The vertical doublet–quartet gap of BC, by partitioning

BC has a bond of 1.48 Å, with z pointing from B to C. Ĥ is the Coulomb Hamiltonian of 7 electrons (4 more are frozen) in 8 orbitals: 3σ² 4σ² 5σ¹ 1π² of Hartree–Fock (ROHF) in cc-pVTZ, and the 3 virtual combinations closest to the STO-3G space. Its rounded integrals define a finite-basis problem, not the continuum one. Energies are in mEh, with totals counted from E(ROHF) = −62.321 Eh. The spin-averaged Fock levels are 3σ −876 (64% on C), 4σ −445 (59% on B), 5σ −214 (54% on C), 1π −193 (75% on C), 2π 252 (75% on B) and 6σ 742 (57% on B). Percentages are uncertified weights of orbitals on atoms and, below, of vectors in excitations i → a of the ROHF determinant (only the largest are listed). The active orbitals are then relaxed to minimize the mean energy of the two states below (CASSCF), and keep their names.

Bound G = E(quartet) − E(doublet) between the lowest states of each spin in these orbitals (labels in C₂v), from growing sets of perturbatively selected configurations. Bounds are rounded outwards. Widths are taken from the printed bounds; other table entries, intermediate steps and diagnostics use unrounded values.

As an exception, the bounds on G come from the printed bounds on the two energies. The Ritz bound U is rounded up.

Each set starts from the heaviest configuration in its spin's lowest state, as found by an untimed diagonalization. The kept configurations give a Ritz bound U, with residual r. Replacing Ĥ's block among the others by anything smaller gives a lower bound, as a small Schur complement. Two choices are a flat floor q, and a scaled diagonal U + κ(D − U), with D each configuration's mean energy. The best q and κ are found from that whole block, and proved by Cholesky factorizations. For small r, the scaled bound is usually about U − e₂/κ, where e₂ = Σr²/(D − U) is the second-order correction.

The doublet (588 ²B₁ states) starts from 5σ → 1π. Left outside is a state that is 60% 4σ → 1π, too low for a useful κ. With a residual norm of 403.30 and q = 4, the flat bound is 62.12 − √(58.12² + 403.30²) ≈ −345.4.
kept | ms | U | ‖r‖ | q | flat bound | e₂ | κ | scaled bound | state that limits κ
1 | 96 | 120.3 | 403 | 4 | −345.4 | – | – | – | 60% 4σ → 1π
8 | 120 | 35.8 | 300 | 34 | −345.0 | – | – | – | 72% 4σ → 1π
16 | 220 | −7.1 | 272 | 65 | −343.4 | 75.2 | 0.19 | −286.3 | 84% 4σ → 1π
51 | 200 | −55.1 | 179 | 207 | −199.3 | 19.8 | 0.50 | −99.9 | 55% 5σ → 2π
121 | 310 | −67.4 | 123 | 216 | −199.1 | 8.34 | 0.53 | −84.8 | 51% 5σ → 2π
269 | 500 | −75.8 | 51.4 | 349 | −84.0 | 1.16 | 0.64 | −77.8 | 34% 4σ 1π → 2π²
With 121 kept, the scaled bound is 7.8 under the uncertified −77.026, and the flat one 120. Plain U − e₂ is no bound: with 51 kept it gives −74.9, above that −77.026.

The quartet (352 ⁴A₂ states) starts from ROHF's occupations. Left outside is a state that is 76% 4σ → 5σ, too low for a useful κ. With a residual norm of 303.55 and q = −11, the flat bound is −1.75 − √(9.25² + 303.55²) ≈ −305.5.
kept | ms | U | ‖r‖ | q | flat bound | e₂ | κ | scaled bound | state that limits κ
1 | 32 | 7.5 | 304 | −11 | −305.5 | – | – | – | 76% 4σ → 5σ
7 | 60 | −31.7 | 237 | 3 | −254.4 | 56.4 | 0.14 | −203.2 | 76% 4σ → 5σ
15 | 66 | −50.0 | 215 | 175 | −217.2 | 40.6 | 0.49 | −144.0 | 72% 1π → 2π
36 | 60 | −72.3 | 169 | 345 | −145.9 | 18.1 | 0.58 | −106.2 | 29% 4σ² → 1π 2π
78 | 71 | −86.2 | 86.3 | 365 | −109.1 | 4.17 | 0.63 | −93.8 | 25% 4σ² → 1π 2π
160 | 140 | −89.6 | 48.6 | 376 | −95.6 | 1.14 | 0.68 | −91.5 | 39% 4σ² → 1π 2π
With 78 kept, the scaled bound is 2.9 under the uncertified −90.854, and the flat one 18. Plain U − e₂ is no bound: with 7 kept it gives −88.1, above that −90.854. Ignoring the signs outside the kept 78, as Gershgorin's discs do, would cut κ from 0.63 to −0.08.

Factorizations show that no other symmetry of either spin in this space falls below its bound. Row by row, with the better lower bound, G lies in [−425.8, 352.9], [−239.0, 313.3], [−136.9, 236.3], [−51.1, 27.6], [−26.4, −1.4] and [−15.7, −11.8]. The last is [−0.43, −0.32] eV, with a width of 28% of the uncertified |G| = 13.83 mEh. In this space the quartet is lower, as row 5 is the first to show.

Varying B–C, with new orbitals and about 45% kept:
B–C | doublet | energy | quartet | energy | G
1.30 Å | ²B₁, 56% 5σ → 1π | [−63.6, −62.2] | ⁴A₂, 63% ROHF's occupations | [−57.1, −55.7] | [5.1, 7.9]
1.48 Å | ²B₁, 65% 5σ → 1π | [−77.8, −75.8] | ⁴A₂, 81% ROHF's occupations | [−91.5, −89.6] | [−15.7, −11.8]
1.70 Å | ²B₁, 34% 5σ → 1π | [−48.9, −44.1] | ⁴A₂, 69% ROHF's occupations | [−80.4, −77.4] | [−36.3, −28.5]
2.00 Å | ²B₁, 81% 1π → 5σ | [−75.4, −1.5] | ⁴A₂, 79% ROHF's occupations | [−41.0, −37.1] | [−39.5, 38.3]
2.40 Å | ²B₁, 67% 1π → 5σ | [−50.6, 29.2] | ⁴A₂, 72% ROHF's occupations | [−70.4, 9.5] | [−99.6, 60.1]

So G falls at each step up to 1.70 Å, and it has opposite signs at 1.30 Å and 1.48 Å.